Density-matrix bounds for SbN as its bond stretches, (10e, 8o)

The bond length is set to r = 1.5, 1.82, 2.2, 2.6, 3.1, 3.6 and 4.6 Å. At each point H is the Coulomb Hamiltonian of 10 electrons in the 8 natural orbitals of a ¹A₁ CASSCF/def2-SVP (core potential on Sb) solution, with 10 inner orbitals (5 a₁, 1 a₂, 2 b₁, 2 b₂) kept full. This finite model is defined by its integrals in double precision, and its lower bounds say nothing about the continuum.

Orbitals at 1.82 Å (C2v labels; main atomic weights):
1 (a₁): mainly s (σ); Sb 5s 65%, N 2s 33%
2 (a₁): mainly s (σ); N 2s 54%, Sb 5s 24%
3 (a₁): σ; N 2p 64%, Sb 5p 32%
4 (b₁), 5 (b₂): π; N 2p 54%, Sb 5p 45%
6 (b₁), 7 (b₂): π*; Sb 5p 53%, N 2p 46%
8 (a₁): σ*; Sb 5p 48%, N 2p 25%

E(r) is H's lowest singlet eigenvalue, in millihartree (mEh) from −293.528 hartree. The correlation energy will mean its depth below the restricted Hartree–Fock solution of H that is reached from Φ, the closed-shell determinant of these orbitals with most weight in that state. How do the lower bounds hold up along this path, and do MP2 or coupled cluster fall below them?

Energy bounds are rounded outwards (lower ones down, upper ones up), and MP2, CCSD and CCSD(T) energies towards E. The bounds' gaps, and the percentages that follow, come from the printed numbers, and are rounded up where marked ≤.

⟨H⟩ is linear in the one- and two-electron density matrices (the moments), so its minimum under conditions that every state obeys is a lower bound, here certified in interval arithmetic. The minimizing moments are called the optimum. With annihilators a, occupations n = a†a and their total N, ⟨B†B⟩ ≥ 0 for any linear combination B of monomials aa (D), a†a† (Q) or a†a (G). For aaa (T1) or a†aa (T2), the three-electron terms cancel in ⟨B†B + BB†⟩ ≥ 0. The moments are spin-invariant, and obey the sum rules ⟨X(N − 10)⟩ = ⟨XS_z⟩ = 0 for X = 1 or a†a.

Full CI gives the trial state Ψ (¹A₁), which is numerically exact, so the gaps below are the lower bounds' own slack.
r | natural occupations | weight of Φ | correlation energy | E ≤
1.5 Å | 2.00 1.99 1.97 1.93 1.93 0.08 0.08 0.03 | 0.91 | 128 | −8.807
1.82 Å | 2.00 1.99 1.95 1.87 1.87 0.14 0.14 0.05 | 0.85 | 170 | −169.82
2.2 Å | 2.00 1.99 1.90 1.69 1.69 0.31 0.31 0.11 | 0.68 | 217 | −138.92
2.6 Å | 2.00 2.00 1.71 1.35 1.35 0.65 0.65 0.29 | 0.37 | 244 | −95.89
3.1 Å | 2.00 2.00 1.39 1.11 1.11 0.89 0.89 0.61 | 0.15 | 299 | −80.546
3.6 Å | 2.00 2.00 1.20 1.04 1.04 0.96 0.96 0.80 | 0.10 | 390 | −77.868
4.6 Å | 2.00 2.00 1.05 1.01 1.01 0.99 0.99 0.95 | 0.07 | 424 | −76.899

Lower bounds, with each gap as a share of the correlation energy:
r | DQ | DQG | DQG+T1 | DQG+T1+T2
1.5 Å | −653 (503%) | −17.82 (7.0%) | −15.36 (5.1%) | −9.791 (0.77%)
1.82 Å | −1054 (520%) | −183.11 (7.8%) | −180.25 (6.1%) | −171.85 (1.2%)
2.2 Å | −1342 (554%) | −155.35 (7.6%) | −152.23 (6.1%) | −142.58 (1.7%)
2.6 Å | −1554 (598%) | −110.57 (6.0%) | −105.13 (3.8%) | −98.58 (1.1%)
3.1 Å | −1738 (554%) | −86.95 (2.1%) | −82.98 (0.81%) | −80.966 (0.14%)
3.6 Å | −1865 (458%) | −79.90 (0.52%) | −78.331 (0.12%) | −77.908 (0.010%)
4.6 Å | −2042 (463%) | −77.056 (0.037%) | −76.944 (0.011%) | −76.901 (≤ 0.00048%)
mean seconds | 0.1 | 0.2 | 0.4 | 2.4

Next is the DQG optimum, uncertified. An eigenvalue is the least value of a condition's mean square over B with coefficients of norm 1 (– if above −10⁻⁵).
r | DQG gap | largest difference from Ψ's occupations | T1 eigenvalue | T2 eigenvalue | gap closed by T1
1.5 Å | 9.013 | 0.013 | −0.0048 | −0.0070 | 27%
1.82 Å | 13.29 | 0.023 | −0.0075 | −0.013 | 22%
2.2 Å | 16.43 | 0.018 | −0.023 | −0.035 | 19%
2.6 Å | 14.68 | 0.027 | −0.028 | −0.058 | 37%
3.1 Å | 6.404 | 0.074 | −0.058 | −0.074 | 62%
3.6 Å | 2.032 | 0.055 | −0.062 | −0.091 | 77%
4.6 Å | 0.157 | 0.017 | −0.070 | −0.11 | 71%

At 1.82 Å, Ψ has the leading weights |22222000⟩ 0.851, |22202200⟩ 0.032, |22220020⟩ 0.032 (digits are occupations of that point's natural orbitals, in order). The DQG optimum violates T2, for example on orbitals 4, 5 [π] and 7 [π*]. Take B₁ = a†₄↑a₇↑a₅↑ and B₂ = a†₄↓a₇↓a₅↑ (braces are anticommutators).
rounded mean of | Ψ | DQG
{B₁†, B₁} = (1−n₄↑)n₅↑n₇↑ + n₄↑(1−n₅↑)(1−n₇↑) = n₄↑ − n₄↑n₅↑ − n₄↑n₇↑ + n₅↑n₇↑ | 0.0093 | 0.0090
{B₂†, B₂} = (1−n₄↓)n₅↑n₇↓ + n₄↓(1−n₅↑)(1−n₇↓) | 0.0117 | 0.0041
{B₁†, B₂} = −[n₅↑ + (1−n₅↑)]a†₄↓a†₇↑a₇↓a₄↑ = −a†₄↓a†₇↑a₇↓a₄↑ | −0.0053 | −0.0101
In the last column the cross term's size exceeds the Cauchy–Schwarz limit √(0.0090×0.0041) = 0.0061. For B = B₁ + B₂, ⟨B†B + BB†⟩ = 0.0090 + 0.0041 − 2×0.0101 = −0.0071, against 0.0104 in Ψ. Alone, this 2×2 block gives E ≥ −183.02, closing 0.7% of the gap.

That optimum also violates T1, for example on orbitals 3 [σ], 4 [π] and 8 [σ*]. For B = a₈↑a₄↑a₃↑, {B†, B} = n₃↑n₄↑n₈↑ + (1−n₃↑)(1−n₄↑)(1−n₈↑) = 1 − n₃↑ − n₄↑ − n₈↑ + n₃↑n₄↑ + n₃↑n₈↑ + n₄↑n₈↑ has the mean 0.0019 in Ψ, but −0.0014 in that optimum. Alone, this inequality gives E ≥ −183.08, closing 0.2% of the gap.

At 2.2 Å, where the DQG gap is largest in mEh, Ψ has the leading weights |22222000⟩ 0.684, |22202200⟩ 0.074, |22220020⟩ 0.074. The DQG optimum violates T2, for example on orbitals 4, 5 [π] and 6, 7 [π*]. Take B₁ = a†₇↓a₇↑a₆↑ and B₂ = a†₄↓a₇↑a₅↑.
rounded mean of | Ψ | DQG
{B₁†, B₁} = n₆↑n₇↑(1−n₇↓) + (1−n₆↑)(1−n₇↑)n₇↓ = n₇↓ + n₆↑n₇↑ − n₆↑n₇↓ − n₇↑n₇↓ | 0.013 | 0.006
{B₂†, B₂} = (1−n₄↓)n₅↑n₇↑ + n₄↓(1−n₅↑)(1−n₇↑) | 0.005 | 0.000
{B₁†, B₂} = [n₇↑ + (1−n₇↑)]a†₄↓a†₆↑a₇↓a₅↑ = a†₄↓a†₆↑a₇↓a₅↑ | 0.000 | 0.013
In the last column B₂ has a mean square of about zero, which by Cauchy–Schwarz leaves no room for such a cross term. For B = B₁ − B₂, ⟨B†B + BB†⟩ = 0.006 + 0.000 − 2×0.013 = −0.020, against 0.018 in Ψ. Alone, this 2×2 block gives E ≥ −155.28, closing 0.4% of the gap.

That optimum also violates T1, for example on orbitals 4, 5 [π] and 6, 7 [π*]. Take B₁ = a₇↑a₆↑a₅↓ and B₂ = a₆↓a₆↑a₄↑.
rounded mean of | Ψ | DQG
{B₁†, B₁} = n₅↓n₆↑n₇↑ + (1−n₅↓)(1−n₆↑)(1−n₇↑) = 1 − n₅↓ − n₆↑ − n₇↑ + n₅↓n₆↑ + n₅↓n₇↑ + n₆↑n₇↑ | 0.010 | 0.005
{B₂†, B₂} = n₄↑n₆↑n₆↓ + (1−n₄↑)(1−n₆↑)(1−n₆↓) | 0.004 | 0.001
{B₁†, B₂} = [n₆↑ + (1−n₆↑)]a†₅↓a†₇↑a₆↓a₄↑ = a†₅↓a†₇↑a₆↓a₄↑ | 0.000 | 0.013
In the last column the cross term's size exceeds the Cauchy–Schwarz limit √(0.005×0.001) = 0.002. For B = B₁ − B₂, ⟨B†B + BB†⟩ = 0.005 + 0.001 − 2×0.013 = −0.020, against 0.014 in Ψ. Alone, this 2×2 block gives E ≥ −155.30, closing 0.3% of the gap.

At 4.6 Å, Ψ has the leading weights |22211110⟩ 0.090, |22121011⟩ 0.084, |22112101⟩ 0.084. The DQG optimum violates T1, for example on orbitals 3 [σ], 4 [π], 6 [π*] and 8 [σ*]. Take B₁ = a₆↑a₃↓a₃↑ and B₂ = a₈↑a₄↓a₃↑.
rounded mean of | Ψ | DQG
{B₁†, B₁} = n₃↑n₃↓n₆↑ + (1−n₃↑)(1−n₃↓)(1−n₆↑) = 1 − n₃↑ − n₃↓ − n₆↑ + n₃↑n₃↓ + n₃↑n₆↑ + n₃↓n₆↑ | 0.334 | 0.519
{B₂†, B₂} = n₃↑n₄↓n₈↑ + (1−n₃↑)(1−n₄↓)(1−n₈↑) | 0.166 | 0.028
{B₁†, B₂} = [n₃↑ + (1−n₃↑)]a†₃↓a†₆↑a₈↑a₄↓ = a†₃↓a†₆↑a₈↑a₄↓ | −0.222 | −0.192
In the last column the cross term's size exceeds the Cauchy–Schwarz limit √(0.519×0.028) = 0.121. For B = B₁ + 2B₂, ⟨B†B + BB†⟩ = 0.519 + 4×0.028 − 4×0.192 = −0.137, against 0.110 in Ψ. Alone, this 2×2 block, the better of two tried, gives E ≥ −77.040, closing 10% of the gap.

MP2, CCSD (iterated from the CISD amplitudes) and CCSD(T) are floating-point values for the same H, on the restricted Hartree–Fock solution that Φ relaxes to. A value below a lower bound is marked with the first rung that shows it. A – means that the method was not run, the reference being too poor, or did not converge. Unmarked values lie above E.
r | HOMO–LUMO gap (hartree) | MP2 | CCSD | CCSD(T)
1.5 Å | 0.63 | −12.8 < DQG+T1+T2 | −6.0 | −6.84
1.82 Å | 0.46 | −191.0 < DQG | −163.6 | −165.2
2.2 Å | 0.28 | −25.7 | −130.8 | −176.0 < DQG
2.6 Å | 0.25 | 85.4 | −82.5 | −152.3 < DQG
3.1 Å | 0.24 | 148.4 | – | –
3.6 Å | 0.15 | 159.6 | – | –
4.6 Å | 0.11 | 141.5 | – | –
MP2 is below this H's exact energy at 1.5 Å and 1.82 Å, at 1.82 Å by at least −171.85 − (−191.0) = 19.15 mEh (11% of the correlation energy). CCSD(T) is below this H's exact energy at 2.2 Å and 2.6 Å, at 2.6 Å by at least −98.58 − (−152.3) = 53.72 mEh (22% of the correlation energy).

One point's lower bound and another's upper bound enclose E(4.6 Å) − E(1.82 Å), which the trial energies put at 92.921.
conditions | at least | at most | width over that
DQG | −77.056 − (−169.82) = 92.764 | −76.899 − (−183.11) = 106.211 | 14%
DQG+T1 | −76.944 − (−169.82) = 92.876 | −76.899 − (−180.25) = 103.351 | 11%
DQG+T1+T2 | −76.901 − (−169.82) = 92.919 | −76.899 − (−171.85) = 94.951 | 2.2%
DQG proves that 1.82 Å is the lowest of these points in this orbital space, whereas DQ cannot rule out 1.5 Å, 2.2 Å, 2.6 Å, 3.1 Å, 3.6 Å or 4.6 Å.